The best order of 6 unequal inverse-square repellers in a quartic well

6 classical particles move on the x axis: 2 of kind A (charge q = 1, trap energy 0.25x⁴), 1 of kind B (charge q = 2, trap energy 0.5x⁴), 2 of kind C (charge q = 3, trap energy 0.75x⁴) and 1 of kind D (charge q = 6, trap energy 1.5x⁴). A pair at distance r adds qq′/r². Find the order in the ground state, and enclose its energy E₀.

Bounds, including the cost of other orders, are rounded outwards (lower ones down, upper ones up), and the closest rival's energy down and its slack up. Percentages come from the printed bounds.

In a fixed order each pair energy is convex in x′ − x, so it lies above its tangent at trial positions, a constant force 2qq′/r³. The particles then decouple. With G the net force on one from the others, minimizing qx⁴/4 − Gx gives E ≥ E_trial − Σ [qx⁴/4 − Gx + ¾(G⁴/q)^(1/3)] for that whole order. Take ACCBDA at −2.39, −1.59, −0.64, 0.24, 1.32, 2.33. For each later particle, a row gives the distance, the pair energy and the force on that particle.
A₁ | 0.8, 4.6875, 11.719 | 1.75, 0.9796, 1.12 | 2.63, 0.2891, 0.22 | 3.71, 0.4359, 0.235 | 4.72, 0.0449, 0.019
C₂ | 0.95, 9.9723, 20.994 | 1.83, 1.7916, 1.958 | 2.91, 2.1256, 1.461 | 3.92, 0.1952, 0.1
C₃ | 0.88, 7.7479, 17.609 | 1.96, 4.6855, 4.781 | 2.97, 0.3401, 0.229
B₄ | 1.08, 10.2881, 19.052 | 2.09, 0.4579, 0.438
D₅ | 1.01, 5.8818, 11.647
particle | G | qx³ | slack
A₁ | −13.313 | −13.652 | 0.0034
C₂ | −12.794 | −12.059 | 0.012
C₃ | −0.505 | −0.786 | 0.012
B₄ | 0.297 | 0.028 | 0.048
D₅ | 13.882 | 13.8 | 0.00011
A₆ | 12.433 | 12.649 | 0.0014
The rows' pair energies sum to 6.437 + 14.0847 + 12.7735 + 10.746 + 5.8818, and the trap adds 25.0002. The minimum for ACCBDA is therefore in [74.846, 74.924].

trial for ACCBDA | lower | upper | gap/E₀
equal spacing 0.9 from −2.35, matched to the equilibrium | 39 | 78 | 52%
equilibrium rounded to 0.1 | 62 | 76 | 19%
equilibrium rounded to 0.01 | 74.846 | 74.924 | 0.10%
equilibrium rounded to 0.001 | 74.9141 | 74.9204 | 0.0084%

The closest rival, ACBCDA, taken at −2.39, −1.59, −0.74, 0.13, 1.32, 2.33, has the unbalanced forces 0.414, −0.86, 0.134, 0.202, 0.357, −0.182, so it can't go below its energy less its slack, 75.245 − 0.065 = 75.18. Certifying all 90 orders (up to reflection) at their equilibria, in interval arithmetic, took 0.2 s. The table has the lowest 14 and the highest two.
rank | order | spacings | E, at least
1 | ACCBDA | 0.79, 0.96, 0.88, 1.08, 1.01 | 74.9202
2 | ACBCDA | 0.79, 0.85, 0.87, 1.19, 1.01 | 75.241
3 | ABCCDA | 0.70, 0.86, 0.98, 1.20, 1.01 | 75.287
4 | ADACCB | 1.00, 0.92, 0.75, 0.96, 0.88 | 75.587
5 | ABDCCA | 0.70, 1.07, 1.22, 0.98, 0.80 | 75.597
6 | ACCADB | 0.79, 0.96, 0.75, 0.93, 1.10 | 75.619
7 | ACBDCA | 0.80, 0.87, 1.09, 1.18, 0.80 | 75.811
8 | AADCCB | 0.58, 0.91, 1.21, 0.98, 0.89 | 75.865
9 | ABCDCA | 0.70, 0.87, 1.21, 1.19, 0.80 | 76.05
10 | ADCACB | 1.00, 1.18, 0.73, 0.72, 0.88 | 76.07
11 | AACCDB | 0.57, 0.72, 0.97, 1.21, 1.10 | 76.19
12 | AADBCC | 0.58, 0.91, 1.08, 0.88, 0.97 | 76.21
13 | ACACDB | 0.79, 0.72, 0.73, 1.19, 1.10 | 76.24
14 | ADCCAB | 1.00, 1.19, 0.97, 0.71, 0.65 | 76.34
89 | CBAACD | 0.83, 0.60, 0.50, 0.69, 1.14 | 80.49
90 | CAABCD | 0.68, 0.49, 0.60, 0.83, 1.14 | 80.67
The first equilibrium's energy is at most 74.9203. So 74.9202 ≤ E₀ ≤ 74.9203, and the ground state is ACCBDA. Any inequivalent order costs at least 0.32 more, about 0.43% of E₀.